Is the CCSD density matrix that of any state? The prop-2-eniminium ion (H₂CCHCHNH₂⁺) with its H1–C1–C2–C3 dihedral at 110°, (6e, 6o)

The model geometry is planar Cs, with these bond lengths in Å: C1–C2 1.34; C2–C3 1.42; C3–N 1.29; C1–H1 1.08; C1–H2 1.08; C2–H3 1.08; C3–H4 1.09; N–H5 1.02; N–H6 1.02. Angles: C3–C2–C1 122°, N–C3–C2 124°, H3–C2–C1 121°, H1–C1–C2 121°, H2–C1–C2 122°, H4–C3–C2 118°, H5–N–C3 121°, H6–N–C3 122°. Dihedrals: N–C3–C2–C1 180°, C3–C2–C1–H1 180°, H5–N–C3–C2 0°. From there the two halves turn rigidly about C1–C2, until the dihedral H1–C1–C2–C3 is 110°. H is the Coulomb Hamiltonian of 6 electrons in the 6 natural orbitals of a singlet CASSCF/6-31G solution, with 12 inner orbitals kept full. This finite model is defined by its integrals in double precision, and its lower bounds say nothing about the continuum.

Orbitals (main atomic weights):
1: σ(C1–C2); C1 2p 33%, C2 2s 26%, C2 2p 23%
2: σ(C2–H3); C2 2p 53%, H3 1s 33%
3: π(C–C); C2 2p 49%, C1 2p 37%
4: mixed; C1 2p 59%, C2 2p 32%
5: σ*(C2–H3); H3 1s 45%, C2 2s 29%
6: σ*(C1–C2); C2 2p 37%, C1 2p 24%, C1 2s 20%

The determinant Φ with occupations |222000⟩ lies at −171.1348 hartree. E is H's lowest singlet eigenvalue, in millihartree (mEh) from there, and −E will be called the correlation energy. Which positivity conditions do the CCSD moments break, and does that take the CCSD energy below E?

Energy bounds are rounded outwards (lower ones down, upper ones up), and the Hartree–Fock, MP2, CCSD and CCSD(T) energies towards E. The bounds' gaps, and the percentages that follow, come from the printed numbers.

⟨H⟩ is linear in the one- and two-electron density matrices (the moments), so its minimum under conditions that every state obeys is a lower bound, here certified in interval arithmetic. The minimizing moments are called the optimum. With annihilators a, occupations n = a†a and their total N, ⟨B†B⟩ ≥ 0 for any linear combination B of monomials aa (D), a†a† (Q) or a†a (G). For aaa (T1) or a†aa (T2), the three-electron terms cancel in ⟨B†B + BB†⟩ ≥ 0. The moments are spin-invariant, and obey the sum rules ⟨X(N − 6)⟩ = ⟨XS_z⟩ = 0 for X = 1 or a†a.

Full CI (175 singlet functions) gives a state Ψ with the leading weights |222000⟩ 0.900, |220200⟩ 0.076, |121101⟩ 0.0036, |202020⟩ 0.0035, |211101⟩ 0.0028, |121110⟩ 0.0027. Ψ proves E ≤ −80.952 and is numerically exact, so a lower bound's gap to that is its own slack. MP2, CCSD (iterated from the CISD amplitudes) and CCSD(T) are floating-point values for the same H, on the restricted Hartree–Fock solution that Φ relaxes to. Its HOMO–LUMO gap is 0.44 hartree. In mEh from Φ, it lies at −2.990, MP2 at −54.537, CCSD at −79.934 and CCSD(T) at −80.746.

The CCSD moments are symmetrized matrix elements between its left (Λ) and right states. They obey the sum rules and give its energy, but since the two states differ, squares need not be positive. Like the optima, they are uncertified. In this selection, n with no arrow counts both spins.
rounded mean of | Ψ | CCSD | DQG+T1+T2 | DQG
n₁ | 1.984 | 1.984 | 1.984 | 1.981
n₂ | 1.979 | 1.979 | 1.979 | 1.977
n₃ | 1.835 | 1.842 | 1.835 | 1.822
n₄ | 0.166 | 0.159 | 0.166 | 0.180
n₅ | 0.020 | 0.020 | 0.020 | 0.021
n₆ | 0.017 | 0.016 | 0.017 | 0.019
a†₄↑a†₄↓a₃↓a₃↑ | −0.264 | −0.260 | −0.264 | −0.276
a†₅↑a†₅↓a₂↓a₂↑ | −0.062 | −0.061 | −0.062 | −0.067
a†₆↑a†₆↓a₁↓a₁↑ | −0.034 | −0.034 | −0.035 | −0.043

An eigenvalue is the least value of a condition's mean square over B with coefficients of norm 1. For the CCSD moments:
condition | eigenvalue | its operator B
D | −0.00015 | 0.62 a₄↓a₄↑ − 0.52 a₆↓a₆↑ − 0.40 a₅↓a₅↑ − 0.26 a₅↓a₄↑ + 0.26 a₅↑a₄↓ + …
Q | −0.00015 | 0.70 a†₃↑a†₃↓ − 0.53 a†₁↑a†₁↓ − 0.40 a†₂↑a†₂↓ + 0.19 a†₄↑a†₄↓ + …
G | −0.00018 | 0.37 a†₂↑a₆↑ + 0.37 a†₂↓a₆↓ − 0.34 a†₁↑a₆↑ − 0.34 a†₁↓a₆↓ + 0.34 a†₁↑a₅↑ + …
T1 | −0.00003 | 0.49 a₆↑a₃↓a₃↑ − 0.36 a₄↑a₃↓a₁↑ + 0.31 a₄↓a₄↑a₁↑ + 0.25 a₆↑a₄↓a₃↑ − 0.21 a₅↑a₃↓a₃↑ + …
T2 | −0.00048 | 0.50 n₄↓a₃↑ + 0.46 n₄↑a₃↑ − 0.35 a†₃↓a₄↓a₄↑ − 0.32 n₃↓a₃↑ + 0.19 n₆↓a₃↑ + …

CCSD violates D, for example on orbitals 4 [mixed], 5 [σ*(C2–H3)] and 6 [σ*(C1–C2)]. Take B₁ = a₆↑a₄↑ and B₂ = a₅↑a₄↑.
rounded mean of | Ψ | CCSD
B₁†B₁ = n₄↑n₆↑ | 0.001287 | 0.000496
B₂†B₂ = n₄↑n₅↑ | 0.000848 | 0.000062
B₁†B₂ = n₄↑a†₆↑a₅↑ | −0.000205 | −0.000195
In the last column the cross term's size exceeds the Cauchy–Schwarz limit √(0.000496×0.000062) = 0.000175. For B = B₁ + 3B₂, ⟨B†B⟩ = 0.000496 + 9×0.000062 − 6×0.000195 = −0.000116, against 0.007689 in Ψ.

CCSD violates Q, for example on orbitals 1 [σ(C1–C2)], 2 [σ(C2–H3)] and 3 [π(C–C)]. Take B₁ = a†₂↑a†₃↑ and B₂ = a†₁↑a†₃↑.
rounded mean of | Ψ | CCSD
B₁†B₁ = (1−n₂↑)(1−n₃↑) = 1 − n₂↑ − n₃↑ + n₂↑n₃↑ | 0.001168 | 0.000274
B₂†B₂ = (1−n₁↑)(1−n₃↑) = 1 − n₁↑ − n₃↑ + n₁↑n₃↑ | 0.000946 | 0.000269
B₁†B₂ = −(1 − n₃↑)a†₁↑a₂↑ | −0.000361 | −0.000284
In the last column the cross term's size exceeds the Cauchy–Schwarz limit √(0.000274×0.000269) = 0.000271. For B = B₁ + B₂, ⟨B†B⟩ = 0.000274 + 0.000269 − 2×0.000284 = −0.000025, against 0.001392 in Ψ.

The lower bounds L are:
conditions | L | gap over −E | seconds
DQ | −245.949 | 204% | 0.2
DQG | −86.682 | 7.1% | 0.3
DQG+T1 | −81.981 | 1.3% | 0.5
DQG+T1+T2 | −81.063 | 0.14% | 2.7
Each comes with an identity ⟨H⟩ − L = a sum of squares, which holds for any moments that obey the sum rules. Split by condition, the certificates found give, in mEh:
certificate | moments | D | Q | G | T1 | T2 | rounding | ⟨H⟩ − L
DQ | Ψ | 84.601 | 80.395 | – | – | – | 0.001 | 164.997
DQ | CCSD | 86.404 | 79.611 | – | – | – | 0.000 | 166.015
DQG | Ψ | 0.634 | 0.399 | 4.696 | – | – | 0.001 | 5.730
DQG | CCSD | 0.644 | 0.441 | 5.663 | – | – | 0.000 | 6.748
DQG+T1 | Ψ | 0.057 | 0.051 | 0.429 | 0.491 | – | 0.001 | 1.029
DQG+T1 | CCSD | 0.015 | 0.123 | 1.377 | 0.532 | – | 0.000 | 2.047
DQG+T1+T2 | Ψ | 0.001 | 0.002 | 0.056 | 0.002 | 0.050 | 0.000 | 0.111
DQG+T1+T2 | CCSD | 0.005 | 0.011 | 0.339 | 0.004 | 0.771 | −0.001 | 1.129

CCSD is at least 1.018 mEh above E (about 1.3% of −E), although no state has its moments. CCSD(T) is at least 0.206 mEh above E (about 0.25% of −E). MP2 is at least 26.415 mEh above E (about 33% of −E).